A moment bootstrap for the ionic t–V model on the comb at n = 3/4

Spinless fermions move on an infinite one-dimensional lattice with sites A, B, C and D in each cell. Each cell's bonds, with the far end's cell offset in brackets, are of three types:
  α (backbone): A–C, C–A(1), with t = 1, V = 3
  β (teeth): A–B, with t = 0.5, V = 1.5
  γ (teeth): C–D, with t = 0.5, V = 1.5
Coordination numbers are 3 for A and C, and 1 for B and D.

  H = Σ_bonds [−t T_ij + V n_i n_j] + Σ_sites ε n_i,

with T_ij = c†_i c_j + h.c. and n_i = c†_i c_i. Here ε = 0.5 on A and D; ε = −0.5 on B and C. There are n = 3/4 fermions per site, or 3 per cell, and e is the ground-state energy per site. Which families of operators raise the lower bound on e most?

Bounds on e are rounded outwards (lower ones down, upper ones up). Gaps and percentages come from the rounded bounds.

For any operators O_a, the matrix ⟨O_a† O_b⟩ is positive semidefinite. The expectation values (moments) of a ground state averaged over the symmetries of H obey this. So the least energy of all symmetric moments that do, and that have the given density, is a lower bound, which a sum of squares certifies. Sites are named by position, so B1 is site B of cell 1. The equations of motion
  [c(A1), H] = −[c(C0) + c(C1)] + 0.5 c(A1) − 0.5 c(B1) + 3 [n(C0) + n(C1)] c(A1) + 1.5 n(B1) c(A1),
  [c(B0), H] = −0.5 [c(A0) + c(B0)] + 1.5 n(A0) c(B0),
  [c(C0), H] = −[c(A0) + c(A1)] − 0.5 [c(C0) + c(D0)] + 3 [n(A0) + n(A1)] c(C0) + 1.5 n(D0) c(C0)
suggest which O to try.

Positive density matrices on single bonds, kept throughout, give e ≥ −0.14803. At that optimum the amplitudes g = ⟨c†_i c_j⟩ around site A have Σg² = 2 × 0.4834² + 0.0360² ≈ 0.469, above Pauli's limit ⟨n⟩(1 − ⟨n⟩) = 0.381 × 0.619 ≈ 0.236. Operators are taken from windows: those of radius 0 to 7, counted in bonds, around the sites A0 C0 hold 2, 6, 10, 14, 18, 22, 26 and 30 sites. Taking as O every c_i and c†_i in the largest window gives 0.01593. With windows of radius 0, 1, 2, 3, 5 and 7 this bound is −0.14803, −0.00830, 0.00861, 0.01321, 0.01550 and 0.01593.

Upper bounds come from trial states. Uncorrelated sites, filled at random so as to minimize just the on-site terms, have energy 1. A Hartree–Fock state with about equal densities on equivalent sites gives e ≤ 0.13007. A matrix-product state of bond dimension 16 gives e ≤ 0.12826. A gap is the distance from a lower bound to 0.12826, relative to the energy 1 − 0.12826 = 0.87174 gained over the uncorrelated sites.

Each round now tries every remaining family and keeps the best. One-site operators fill the window of radius 7, and the others that of radius 6, which has 25 bonds. Here a pair i, j is a bond; a triple i, j, k is any three connected sites; l is two bonds from i; ñ_i = n_i − ½. Adjoints are included. The 6-site ρ is the density matrix of the sites A0 C0 D0 A1 B1 C1. A ground state also has ⟨[H, O]⟩ = 0, which is tried for number-conserving O of low degree whose equation needs no new moments. Trials above a size limit were skipped. Each entry is the rise of the rounded lower bound, in percent of the distance 0.11233 from 0.01593 to the upper bound, and 0 stands for anything under 0.05.
family | new moments at first | round 1 | round 2 | round 3 | round 4
{n_i, c†_i c_j} | 282 | 93.1 | 0.5 | 0.5 | kept
c_i c_j | 58 | 5.7 | 0 | 0 | 0
ñ_i c_j | 406 | 96.2 | kept | kept | kept
ñ_i ñ_j | 58 | 0 | 0 | 0 | 0.1
c†_i c_j c_k | 1342 | 0 | not tried | not tried | not tried
c_i c_l | 122 | 0 | 0 | 0 | 0
ñ_i c_l | 720 | 0 | not tried | not tried | not tried
6-site ρ | 445 | 91.6 | 2.1 | kept | kept
⟨[H, O]⟩ = 0 | 0 | no equations | 0.2 | 0.1 | 0.1
Most of what {n_i, c†_i c_j} offered in round 1 is also supplied by ñ_i c_j. Most of what 6-site ρ offered in round 1 is also supplied by ñ_i c_j.

In the ladder each row adds to those above it. The last columns are some uncertified means at one optimum. Sums and limits use their unrounded values.
added | moments | largest matrix | seconds for this solve alone | lower bound | gap | n_i on C | T_ij on α | n_i n_j on α | n_i n_j on β | n_i n_j on γ | Σg² | Pauli's limit
bonds only | 10 | 2 | <0.1 | −0.14803 | 32% | 0.622 | 0.967 | 0.004 | 0.379 | 0.621 | 0.469 | 0.236
c_i | 78 | 30 | <0.1 | 0.01593 | 13% | 0.717 | 0.591 | 0.004 | 0.284 | 0.716 | 0.177 | 0.205
ñ_i c_j | 484 | 80 | 0.5 | 0.12399 | 0.49% | 0.869 | 0.428 | 0.049 | 0.132 | 0.868 | 0.095 | 0.118
6-site ρ | 879 | 80 | 1 | 0.12632 | 0.22% | 0.885 | 0.420 | 0.050 | 0.116 | 0.884 | 0.092 | 0.106
{n_i, c†_i c_j} | 1127 | 81 | 1 | 0.12684 | 0.16% | 0.888 | 0.418 | 0.050 | 0.112 | 0.888 | 0.091 | 0.103
ñ_i ñ_j | 1345 | 106 | 2 | 0.12698 | 0.15% | 0.890 | 0.417 | 0.050 | 0.111 | 0.889 | 0.091 | 0.102

From the bound 0.12698 after round 4, leaving out 6-site ρ costs 0.00219; ñ_i c_j costs 0.00120; {n_i, c†_i c_j} costs 0.00066; c_i costs 0.00040; ñ_i ñ_j costs 0.00014.

Result: 0.12698 ≤ e ≤ 0.12826, a gap of 0.15%.